Consistent marginals for the spin-3/2 XYZ chain

Each site n ∈ ℤ has a spin Sₙ of length 3/2 (ħ = 1), and

H = Σₙ [SˣₙSˣₙ₊₁ + 0.75 SʸₙSʸₙ₊₁ − 0.5 SᶻₙSᶻₙ₊₁].

Bound the ground-state energy per site, e, by requiring a cluster's density matrix to look translation invariant.

Gaps and percentages come from the printed, rounded numbers, unless stated otherwise.

On S₁S₂S₃, sharing each term equally among its copies gives

K = (1/2) (Sˣ₁Sˣ₂ + Sˣ₂Sˣ₃) + (3/8) (Sʸ₁Sʸ₂ + Sʸ₂Sʸ₃) − (1/4) (Sᶻ₁Sᶻ₂ + Sᶻ₂Sᶻ₃),

whose translates add up to H. The sectors of K begin at −2.266884 for even parity of the number of steps down from all spins up and −2.266884 for odd. So e ≥ −2.26689 (bounds are verified and rounded outwards). Averaged over translations, the true state has the same reduced density matrix (marginal) on S₁S₂ and S₂S₃, and minimizing ⟨K⟩ under that condition raises the bound to −2.26543. To see what matters, each row below requires one more operator to have the same mean on all its copies in the cluster. Each was picked for its gain and simplicity, from up to 13 tried at that step. Any last rows that gained almost nothing are left out.

operator | copies' means in the previous optimal density matrix | e ≥ | part of the full gain so far
(Sˣₙ)² | 2.224, 2.215, 2.224 | −2.26564 | 86%
(Sᶻₙ)² | 0.699, 0.717, 0.699 | −2.26547 | 97%

The multipliers of these conditions add terms that cancel between translates. Rounded, they give the certificate

K′ = 0.5 Sˣ₁Sˣ₂ + 0.5 Sˣ₂Sˣ₃ + 0.375 Sʸ₁Sʸ₂ + 0.375 Sʸ₂Sʸ₃ − 0.25 Sᶻ₁Sᶻ₂ − 0.25 Sᶻ₂Sᶻ₃ + 0.13 (Sˣ₁)² − 0.26 (Sˣ₂)² + 0.13 (Sˣ₃)² − 0.01 (Sᶻ₁)² + 0.02 (Sᶻ₂)² − 0.01 (Sᶻ₃)².

The sectors of K′ begin at −2.265464 for even parity and −2.265464 for odd. So e ≥ −2.26547. The full −2.26543 uses all the conditions, in a separate certificate.

On S₁…S₄, equal shares give −2.26402, and equal marginals on S₁S₂S₃ and S₂S₃S₄ give −2.26186.

operator | copies' means in the previous optimal density matrix | e ≥ | part of the full gain so far | lost if only this row is dropped (from unrounded values)
SˣₙSˣₙ₊₁ | −2.221, −2.214, −2.221 | −2.26295 | 50% | 87%
(Sᶻₙ)² | 0.680, 0.724, 0.724, 0.680 | −2.26205 | 91% | 31%
SʸₙSʸₙ₊₁ | −0.119, −0.100, −0.119 | −2.26188 | 99% | 8%

Rounded, the multipliers of these conditions give

K″ = 0.15 Sˣ₁Sˣ₂ + 0.71 Sˣ₂Sˣ₃ + 0.14 Sˣ₃Sˣ₄ + 0.24 Sʸ₁Sʸ₂ + 0.27 Sʸ₂Sʸ₃ + 0.24 Sʸ₃Sʸ₄ − 0.17 Sᶻ₁Sᶻ₂ − 0.16 Sᶻ₂Sᶻ₃ − 0.17 Sᶻ₃Sᶻ₄ − 0.01 (Sᶻ₁)² + 0.01 (Sᶻ₂)² + 0.02 (Sᶻ₃)² − 0.02 (Sᶻ₄)².

The sectors of K″ begin at −2.26201 for even parity and −2.26197 for odd. So e ≥ −2.26201. The last row's −2.26188 uses the multipliers before rounding, and the full −2.26186 uses all the conditions, in separate certificates.

Matrix-product states of bond dimension χ give e ≤ −2.2599 (χ = 2 to 32). The best product state found has −2.25000, so the correlation energy is about 0.00990. The table's three lower bounds impose no condition, equal means for the terms of H, and equal marginals. The gap from the third to −2.2599 is given relative to the correlation energy.

cluster | states | no condition | terms of H | marginals | gap | time
S₁S₂ | 16 | −2.287 | −2.287 | −2.287 | 274% | 0.01 s
S₁S₂S₃ | 64 | −2.26689 | −2.26689 | −2.26543 | 56% | 0.03 s
S₁…S₄ | 256 | −2.26402 | −2.26188 | −2.26186 | 20% | 0.5 s

Hence −2.26186 ≤ e ≤ −2.2599. The lower bound comes from the marginals on S₁…S₄, by a separate certificate that is not printed. On S₁…S₄, operators outside H close 1% of the gap left at −2.26188.

uncertified mean | optimum on 3 spins | on 4 | trial state
SˣₙSˣₙ₊₁ | −2.209 | −2.221 | −2.231
SʸₙSʸₙ₊₁ | −0.146 | −0.111 | −0.088
SᶻₙSᶻₙ₊₁ | −0.108 | −0.084 | −0.074
(Sˣₙ)² | 2.220 | 2.229 | 2.236
(Sᶻₙ)² | 0.710 | 0.718 | 0.723

The optimum has entropy 1.00 bits on S₁S₂S₃ but 1.11 on S₁S₂, a drop that no translation-invariant state can have. On S₁…S₄ the drop is 1.1 bits.

With coefficient g on O = SᶻₙSᶻₙ₊₁, equal marginals within S₁S₂S₃ and freshly optimized trial states with χ ≤ 16 give:

g | e ≥ | e ≤ | product state | gap | ⟨O⟩ at the optimum | in the trial state
−0.25 | −2.301 | −2.285 | −2.250 | 46% | −0.166 | −0.127
−0.5 | −2.26543 | −2.2599 | −2.25000 | 56% | −0.108 | −0.074
−0.75 | −2.250001 | −2.249999 | −2.250000 | too little correlation energy | 0.000 | 0.000
−1 | −2.315 | −2.272 | −2.250 | 195% | 1.257 | 0.586
−1.5 | −3.3843 | −3.3812 | −3.3750 | 50% | 2.236 | 2.243